An organic radical with 7 nuclei, in a field

An electron spin 1/2 has H = 70 Sᶻ + Σ A S·I (model values, MHz) with 1 × ¹³C (I = 1/2, A = 24), 3 × ¹H (I = 1/2, A = 12), 1 × ¹⁹F (I = 1/2, A = 3) and 2 × ²H (I = 1, A = 2). Bound the lowest energy E at M = Sᶻ + Σ Iᶻ = −2, 0 and 1.

Bounds are rounded outwards (lower ones down, upper ones up), and the pieces' minima and the coefficients in Hψ/ψ are rounded down. Gains and percentages come from the printed bounds.

A star of bonds has no sign problem, so by Perron–Frobenius each group's total spin K is maximal in the lowest state, K = (1/2, 3/2, 1/2, 2). Give each a piece A S·K + βSᶻ − μm, with m = Sᶻ + Kᶻ. These sum to H − μM if Σβ = 70 + 3μ, and then E ≥ μM + the sum of their minima. Their lower Breit–Rabi levels are −A/4 − μm − ½√(A²(K+½)² + 2Aβm + β²), or AK/2 ± β/2 − μm in the stretched states m = ±(K+½). With μ = 0, β = (39, 22, 5, 4) gives E ≥ −28.897 − 22.925 − 3.666 − 4.532 = −60.02 at every M.

Barta's bound is E ≥ min Hψ/ψ for any ψ > 0, with the off-diagonal elements made negative. View a group as 2K qubits with n up, and take ψ = Π zⁿ. To the diagonal energy, flip-flops add −Σ|A|z(2K − n)/2 with the electron up, and −Σ|A|n/(2z) with it down.

M = −2. The basis state Sᶻ = −1/2, Kᶻ = (1/2, 1/2, −1/2, −2) gives E ≤ −(70 + 24×1/2 + 12×1/2 − 3×1/2 − 2×2)/2 = −41.25. With μ = −4.2 the minima are:
  A = 24, β = 29.09, at m = 0: −6 − ½√(24² + 29.09²) ≥ −24.857
  A = 12, β = 29.13, at m = 0: −3 − ½√(24² + 29.13²) ≥ −21.872
  A = 3, β = −1.87, at m = 0: −0.75 − ½√(3² + 1.87²) ≥ −2.518
  A = 2, β = 1.05, at m = −5/2 (stretched): 2 − 0.525 − 10.5 ≥ −9.025
So E ≥ −24.857 − 21.872 − 2.518 − 9.025 + 8.4 = −49.872. With z = (2.6, 2.1, 0.21, 0.13), Hψ/ψ is at least:
  electron up, Σn = 2: −52.585 + 43.2n₁ + 18.6n₂ + 1.815n₃ + 1.13n₄, least at (0, 0, 0, 2): −50.325
  electron down, Σn = 3: −17.25 − 16.616n₁ − 8.858n₂ − 8.643n₃ − 8.693n₄, least at (1, 2, 0, 0): −51.582
So E ≥ −51.582 by Barta. Diagonalizing 20 states certifies [−45.3480, −45.3479], with ⟨Kᶻ⟩ ≈ (0.43, 0.51, −0.50, −1.99).

M = 0. The basis state Sᶻ = −1/2, Kᶻ = (1/2, 3/2, 1/2, −2) gives E ≤ −(70 + 24×1/2 + 12×3/2 + 3×1/2 − 2×2)/2 = −48.75. With μ = −2 the minima are:
  A = 24, β = 35, at m = 0: −6 − ½√(24² + 35²) ≥ −27.220
  A = 12, β = 19, at m = 1: −3 + 2 − ½√(24² + 456 + 19²) ≥ −19.662
  A = 3, β = 4, at m = −1 (stretched): 0.75 − 2 − 2 ≥ −3.250
  A = 2, β = 6, at m = −5/2 (stretched): 2 − 3 − 5 ≥ −6.000
So E ≥ −27.220 − 19.662 − 3.250 − 6.000 = −56.132. With z = (2.6, 2.6, 2.6, 1), Hψ/ψ is at least:
  electron up, Σn = 4: −68.65 + 43.2n₁ + 21.6n₂ + 5.4n₃ + 2n₄, least at (0, 0, 0, 4): −60.65
  electron down, Σn = 5: −17.25 − 16.616n₁ − 8.308n₂ − 2.077n₃ − 2n₄, least at (1, 3, 1, 0): −60.867
So E ≥ −60.867 by Barta. Diagonalizing 30 states certifies [−51.5741, −51.5740], with ⟨Kᶻ⟩ ≈ (0.48, 1.48, 0.49, −1.98).

M = 1. The basis state Sᶻ = −1/2, Kᶻ = (1/2, 3/2, 1/2, −1) gives E ≤ −(70 + 24×1/2 + 12×3/2 + 3×1/2 − 2×1)/2 = −49.75. With μ = −1.1 the minima are:
  A = 24, β = 35, at m = 0: −6 − ½√(24² + 35²) ≥ −27.220
  A = 12, β = 18, at m = 1: −3 + 1.1 − ½√(24² + 432 + 18²) ≥ −20.149
  A = 3, β = 4.7, at m = 0: −0.75 − ½√(3² + 4.7²) ≥ −3.538
  A = 2, β = 9, at m = −3/2: −0.5 − 1.65 − ½√(5² − 54 + 9²) ≥ −5.756
So E ≥ −27.220 − 20.149 − 3.538 − 5.756 − 1.1 = −57.763. With z = (2.77, 2.79, 14.2, 21.7), Hψ/ψ is at least:
  electron up, Σn = 5: −174.31 + 45.24n₁ + 22.74n₂ + 22.8n₃ + 22.7n₄, least at (0, 1, 0, 4): −60.77
  electron down, Σn = 6: −17.25 − 16.333n₁ − 8.151n₂ − 1.606n₃ − 1.047n₄, least at (1, 3, 1, 1): −60.689
So E ≥ −60.77 by Barta. Diagonalizing 27 states certifies [−52.5639, −52.5638], with ⟨Kᶻ⟩ ≈ (0.48, 1.48, 0.49, −0.98).

Each bound's distance from the upper end of E's enclosure, relative to that end's gain below the basis state. The last two bounds optimize a log ψ that is quadratic in the n's:
M | gain | pieces | Barta | quadratic, lower | quadratic, upper
−2 | 4.0979 | 110% | 152% | −45.426 (1.9%) | −45.3459 (0.049%)
0 | 2.824 | 161% | 329% | −51.72 (5.2%) | −51.5739 (<0.01%)
1 | 2.8138 | 185% | 292% | −52.83 (9.5%) | −52.5633 (0.018%)